Width of the third band of the optical superlattice 1.5 cos 4x + 2.5 cos 6x − 4 cos 10x

An atom on the infinite line has H = −d²/dx² + V with V = 1.5 cos 4x + 2.5 cos 6x − 4 cos 10x, of period π, in recoil units. Bound the width of band 3, counting the lowest as 1.

Bounds are rounded outwards (lower ones down, upper ones up). Percentages, and bounds on the width for this V, come from the printed numbers.

V is even, so by Floquet theory gap n lies between the levels aₙ and bₙ that grow out of cos nx and sin nx. Band 3 runs from max(a₂, b₂) to min(a₃, b₃), and bounding all four as below shows that these are a₂ and b₃. Subdividing the period proves V ≥ v = −7.27, against −8 from the amplitudes alone.

a₂ is the second level among 1, cos 2x, cos 4x, …, where
V × 1 = 1.5 cos 4x + 2.5 cos 6x − 4 cos 10x
V cos 2x = 0.75 cos 2x + 1.25 cos 4x + 0.75 cos 6x − 0.75 cos 8x − 2 cos 12x
V cos 4x = 0.75 + 1.25 cos 2x − 2 cos 6x + 0.75 cos 8x + 1.25 cos 10x − 2 cos 14x
Twice the mean of f(H − E)g, for f and g up to cos 4x, is the matrix

  [−2E, 0, 1.5]
  [0, 4.75 − E, 1.25]
  [1.5, 1.25, 16 − E]

At E = 4.62 its pivots in Gaussian elimination (exact in sign) are −9.24, 0.130 and −0.396. As two are negative, min–max gives a₂ < 4.62. On the omitted waves H − E ≥ q² + v − E, where q ≥ 6 is the wave number. So the Schur complement is at least the matrix minus Σ uuᵀ/(q² + v − E), with u each wave's column of couplings. For the lower bound take E = 4.53:

omitted | u | denominator
cos 6x | (2.5, 0.75, −2) | 36 − 7.27 − 4.53 = 24.2
cos 8x | (0, −0.75, 0.75) | 64 − 7.27 − 4.53 = 52.2
cos 10x | (−4, 0, 1.25) | 100 − 7.27 − 4.53 = 88.2
cos 12x | (0, −2, 0) | 144 − 7.27 − 4.53 = 132.2
cos 14x | (0, 0, −2) | 196 − 7.27 − 4.53 = 184.2

The entries that change are
(1, 1): −9.06 − 6.25/24.2 − 16/88.2 ≈ −9.49967
(1, 2): 0 − 1.875/24.2 ≈ −0.07748
(1, 3): 1.5 + 5/24.2 + 5/88.2 ≈ 1.76330
(2, 2): 0.22 − 0.5625/24.2 − 0.5625/52.2 − 4/132.2 ≈ 0.15572
(2, 3): 1.25 + 1.5/24.2 + 0.5625/52.2 ≈ 1.32276
(3, 3): 11.47 − 4/24.2 − 0.5625/52.2 − 1.5625/88.2 − 4/184.2 ≈ 11.25450

The pivots become −9.50, 0.156 and 0.633. As only one is negative, a₂ ≥ 4.53.

b₃ is the second level among sin x, sin 3x, sin 5x, …, where
V sin x = −0.75 sin 3x − 0.5 sin 5x + 1.25 sin 7x + 2 sin 9x − 2 sin 11x
V sin 3x = −0.75 sin x − 1.25 sin 3x + 2.75 sin 7x + 1.25 sin 9x − 2 sin 13x
V sin 5x = −0.5 sin x + 2 sin 5x + 0.75 sin 9x + 1.25 sin 11x − 2 sin 15x
Up to sin 5x the matrix is

  [1 − E, −0.75, −0.5]
  [−0.75, 7.75 − E, 0]
  [−0.5, 0, 27 − E]

At E = 7.84 its pivots are −6.84, −0.00776 and 19.6. As two are negative, b₃ < 7.84. For the lower bound take E = 7.59:

omitted | u | denominator
sin 7x | (1.25, 2.75, 0) | 49 − 7.27 − 7.59 = 34.14
sin 9x | (2, 1.25, 0.75) | 81 − 7.27 − 7.59 = 66.14
sin 11x | (−2, 0, 1.25) | 121 − 7.27 − 7.59 = 106.14
sin 13x | (0, −2, 0) | 169 − 7.27 − 7.59 = 154.14
sin 15x | (0, 0, −2) | 225 − 7.27 − 7.59 = 210.14

The entries that change are
(1, 1): −6.59 − 1.5625/34.14 − 4/66.14 − 4/106.14 ≈ −6.73393
(1, 2): −0.75 − 3.4375/34.14 − 2.5/66.14 ≈ −0.88849
(1, 3): −0.5 − 1.5/66.14 + 2.5/106.14 ≈ −0.49913
(2, 2): 0.16 − 7.5625/34.14 − 1.5625/66.14 − 4/154.14 ≈ −0.11109
(2, 3): 0 − 0.9375/66.14 ≈ −0.01417
(3, 3): 19.41 − 0.5625/66.14 − 1.5625/106.14 − 4/210.14 ≈ 19.36774

The pivots become −6.73, 0.00614 and 19.0. As only one is negative, b₃ ≥ 7.59.

So 2.97 ≤ b₃ − a₂ ≤ 3.31. With other numbers of waves in each sector:

waves | a₂ | b₃ | uncertainty/width | time
2 | [4.35, 4.76] | [7.59, 7.84] | 21% | 7 ms
3 | [4.538, 4.616] | [7.59, 7.84] | 11% | 3 ms
4 | [4.544, 4.590] | [7.627, 7.671] | 2.9% | 7 ms
5 | [4.546, 4.578] | [7.628, 7.658] | 2.0% | 6 ms
6 | [4.546, 4.578] | [7.628, 7.657] | 2.0% | 2 ms
7 | [4.54845, 4.54880] | [7.630127, 7.630199] | 0.014% | 7 ms
8 | [4.548470, 4.548494] | [7.630127, 7.630198] | 0.0031% | 2 ms
9 | [4.5484713, 4.5484736] | [7.6301293, 7.6301361] | 0.00030% | 6 ms

The width therefore lies in [3.0816557, 3.0816648], about 62% of the free value 9 − 4.

A band's Wannier function is centred on x = 0 if its two edges have the same parity, and on π/2 otherwise (Kohn, Zak). Certified with up to 24 waves, and rounded outwards:

band | bottom | top | centre
1 | a₀ ≥ −0.27 | a₁ ≤ 0.63 | 0
2 | b₁ ≥ 0.76 | b₂ ≤ 2.90 | 0
3 | a₂ ≥ 4.54 | b₃ ≤ 7.64 | π/2
4 | a₃ ≥ 10.23 | b₄ ≤ 15.90 | π/2
5 | a₄ ≥ 16.00 | a₅ ≤ 23.15 | 0

Changing one amplitude:

amplitude of cos 10x | width of band 3
4 | [3.31, 3.32]
0 | [3.22, 3.23]
−2 | [3.15, 3.16]
−4 | [3.08, 3.09]
−8 | [2.89, 2.90]
−12 | [2.67, 2.68]